Effective mass along ∇z from the ground state's density, in a tetragonal lattice with space group P4₂/mbc

In the infinite continuum, H = −∇² + (∇²√ρ)/√ρ has ground state √ρ, where

ρ = 1 + 0.4 C₁ − 0.3 C₂
C₁ = sin 2x sin y − sin x sin 2y
C₂ = cos 2x cos z − cos 2y cos z

The coordinates are the phases of the reciprocal basis vectors, in which ∇² = ∂x² + ∂y² + 1.5∂z². For small k along ∇z the lowest band is φ|k|². Bound φ = m/m*, which is also a mean-field condensate's superfluid fraction at this density.

Bounds are rounded outwards (lower ones down, upper ones up). Percentages come from the printed numbers.

For periodic u, the state √ρ exp(iκ(z + u)) has energy κ²J, where J = ⟨ρ|∇(z + u)|²⟩ is a mean over the cell. The best u is exact to order κ², so φ = min J/1.5. Subdividing the cell proves 0.15 ≤ ρ ≤ 1.85, so φ ≥ 0.15. By Cauchy–Schwarz, any conserved current also gives a lower bound. A uniform one gives φ ≥ 1/⟨1/ρ⟩ ≥ 0.83, and straight streamlines (Leggett) the mean of each line's harmonic mean, φ ≥ 0.94. At fixed z, ρ averages to 1, so no u(z) improves on φ ≤ 1.

Any u has a residual r = ∇·ρ∇(z + u), and correcting it would lower J by exactly ⟨r (−∇·ρ∇)⁻¹ r⟩. Replacing ρ there by its extremes puts the minimum between J − R/0.15 and J − R/1.85, where R = ⟨r (−∇²)⁻¹ r⟩. These seven waves are needed, with −∇²f = tf:

wave | t | mean square
f₁ = cos 2x sin z − cos 2y sin z | 5.5 | 1/2
f₂ = sin 2z | 6 | 1/2
f₃ = sin 2x sin y sin z + sin x sin 2y sin z | 6.5 | 1/4
f₄ = cos 2x cos 2y sin 2z | 14 | 1/8
f₅ = sin 3x sin 2y sin z + sin 2x sin 3y sin z | 14.5 | 1/4
f₆ = sin 4x sin y sin z + sin x sin 4y sin z | 18.5 | 1/4
f₇ = cos 4x sin 2z + cos 4y sin 2z | 22 | 1/2

∇z·∇C₁ = 0 and ∇z·∇C₂ = −1.5 f₁. So u = 0 has r = 0.45 f₁ and R = 0.45²×(1/2)/5.5 ≈ 0.01841, giving 0.918 ≤ φ ≤ 0.994, which gains nothing from below. Next vary u in f₁.

−∇·(C₁∇f₁) = (7/4) f₃ − (15/4) f₅ + (19/4) f₆
−∇·(C₂∇f₁) = (3/2) f₂ − 7 f₄ + (11/4) f₇

With coefficient c₁, J = 1.5 − 0.45 c₁ + 2.75 c₁². Near its minimum, u = 0.082 f₁ has J ≈ 1.48159 and
r = −0.001 f₁ + 0.0369 f₂ − 0.0574 f₃ − 0.1722 f₄ + 0.123 f₅ − 0.1558 f₆ + 0.06765 f₇.
Then R ≈ 0.001198 (its largest parts being 27% from f₆, 22% from f₄ and 22% from f₅), so 0.9824 ≤ φ ≤ 0.9873. The best u has the symmetry of ∇z·∇ρ, and all such waves up to a cutoff give:

symmetrized waves in u | J/1.5 ≤ | φ ≥ | φ ≤ | width/(1 − φ) | time
1 with t ≤ 5.5 | 0.9878 | 0.9824 | 0.9873 | 37% | 14 ms
3 with t ≤ 6.5 | 0.9876 | 0.9831 | 0.9873 | 32% | 0.8 ms
7 with t ≤ 11.5 | 0.9876 | 0.9831 | 0.9873 | 32% | 0.7 ms
16 with t ≤ 21.5 | 0.98691 | 0.98600 | 0.98684 | 6.3% | 0.6 ms
36 with t ≤ 34 | 0.98678 | 0.98654 | 0.98676 | 1.7% | 22 ms
80 with t ≤ 56 | 0.986735 | 0.986706 | 0.986733 | 0.20% | 2 ms
177 with t ≤ 95 | 0.9867289 | 0.9867260 | 0.9867287 | 0.020% | 23 ms
390 with t ≤ 157.5 | 0.98672825 | 0.98672804 | 0.98672824 | 0.0015% | 27 ms

So 1.01345026 ≤ m*/m ≤ 1.01345048. Second order in ρ − 1 gives 1 − 0.01841/1.5, which is provably too high, by about 7.5% of 1 − φ. Along ∇x, φ lies in [0.9382, 0.9383], so that direction is heavier.

Changing the modulation gives:

ρ | second order | certified φ
1 + 0.2 C₁ − 0.15 C₂ | 0.9969 | [0.9968, 0.9969]
1 − 0.3 C₂ | 0.9877 | [0.9873, 0.9874]
1 + 0.4 C₁ | 1 | 1